Two-sided Dirac bounds for a muon bound to a hollow Ag nucleus

In the continuum in three dimensions (ħ = c = 1, unit mass), the radial Dirac equations are G′ + κG/r = (1 + E − V)F and F′ − κF/r = (1 − E + V)G, with V = −0.343/2.4 for r < 2.4 and −0.343/r beyond. This models a fixed nucleus with Z = 47, with rounded parameters and no other forces, and mc² is taken as 105.7 MeV. Bound the lowest level above −1 for κ = −3 (3d5/2) and κ = 2 (3d3/2). Errors are relative to the binding energy 1 − E.

Bounds are rounded outwards (lower ones down, upper ones up). Errors come from the printed numbers.

Eliminating F shows that Q = ∫[(G′ + κG/r)²/(1 + E − V) + (1 − E + V)G²] dr vanishes on an eigenfunction. Its denominator is positive for E > −1, as V ≤ 0. Completing the square with any guess y(r) for −F/G gives Q ≥ ∫(1 + y²)(L − E)G² dr, where L = V + (1 − y² + y′ − 2κy/r)/(1 + y²). So E ≥ inf L. Since Q falls as E rises, any G with Q < 0 at a trial energy under 1 puts a level below it (Talman's minimax). Averages are taken in G². From a simple start, and with coefficients from convex optimization, each step adds the term that does best and can be rounded and proved in interval arithmetic, with near ties going to the shorter formula. A few of the others, picked by rank, are compared with it, using unrounded and uncertified optima. The tables give L at a few radii, the lower bound's error, and the time to round and prove it. Errors are measured from the middle of a validated node count's interval.

Take κ = −3 (3d5/2). As V ≥ −0.343/r, E ≥ √(1 − (0.343/3)²) ≥ 0.993442443 (0.00078%).
1. With y = 0.057355 − 0.0000003r/(1 + r), y′ + 6y/r = 0.34413/r − 0.0000003(7 + 6r)/(1 + r)² and L ≥ 0.993442442, tightest at r ≈ 15.
A node count gives 0.9934424943 < E < 0.9934424944.
step | L(10) | L(19) | L(29) | L(42) | L(60) | error | time
1 | 0.993442444 | 0.993442442 | 0.993442444 | 0.993442445 | 0.993442446 | 0.00080% | 0.1 s
G = r³ e^(−0.12r) has ⟨V⟩ ≈ −0.01371994 and ⟨0.12²/(1.993455 − V)⟩ ≈ 0.00717433, whose sum is below −0.006545, so E ≤ 0.993455 (0.19%). G = r^2.99 e^(−0.115r) has ⟨V⟩ ≈ −0.01319225594 and ⟨(0.01/r + 0.115)²/(1.99344256 − V)⟩ ≈ 0.00663480831, whose sum is below −0.00655744, so E ≤ 0.99344256 (0.0010%). The Schrödinger equation gives about 0.9934640, rest mass included, which these bounds exclude even without the node count.

Take κ = 2 (3d3/2).
1. With y = −2.33/r + 0.054, y′ − 4y/r = 11.65/r² − 0.216/r and L ≥ 0.99318, tightest at r ≈ 28.
2. Adding r/(25 + r²) removes 98% of the error. That gain would be 99% as large with r/(1 + r). With y = −2.292/r + 0.0572 − 0.1872r/(25 + r²), y′ − 4y/r = 11.46/r² − 0.2288/r + 0.936(15 + r²)/(25 + r²)² and L ≥ 0.9933938, tightest at r ≈ 31.
3. Adding 1/(1 + r) removes 40% of the error. That gain would be 73% as large with e^(−0.1r). With y = −2/r + 0.05752 − 0.072r/(25 + r²) − 0.4274/(1 + r), y′ − 4y/r = 10/r² − 0.23008/r + 0.36(15 + r²)/(25 + r²)² + 0.4274(4 + 5r)/(r(1 + r)²) and L ≥ 0.9933959, tightest at r ≈ 17 and 43.
A node count gives 0.9933990158 < E < 0.9933990160.
step | L(10) | L(19) | L(29) | L(42) | L(60) | error | time
1 | 0.99556 | 0.99338 | 0.99319 | 0.99329 | 0.99346 | 3.3% | 40 ms
2 | 0.9934198 | 0.9933971 | 0.9933940 | 0.9933963 | 0.9934053 | 0.079% | 0.2 s
3 | 0.9934360 | 0.9933961 | 0.9933964 | 0.9933961 | 0.9933964 | 0.047% | 0.4 s
G = r³ e^(−0.12r) has ⟨V⟩ ≈ −0.013719935 and ⟨(5/r − 0.12)²/(1.9934063 − V)⟩ ≈ 0.007126232, whose sum is below −0.0065937, so E ≤ 0.9934063 (0.11%). G = r^2.94 e^(−0.114r) has ⟨V⟩ ≈ −0.01329993537 and ⟨(4.94/r − 0.114)²/(1.99339905 − V)⟩ ≈ 0.00669897682, whose sum is below −0.00660095, so E ≤ 0.99339905 (0.00052%).

Without the node counts, the best bounds above put E(2) − E(−3) between −0.00494 and −0.00458 MeV, which fixes the sign of this spin–orbit splitting.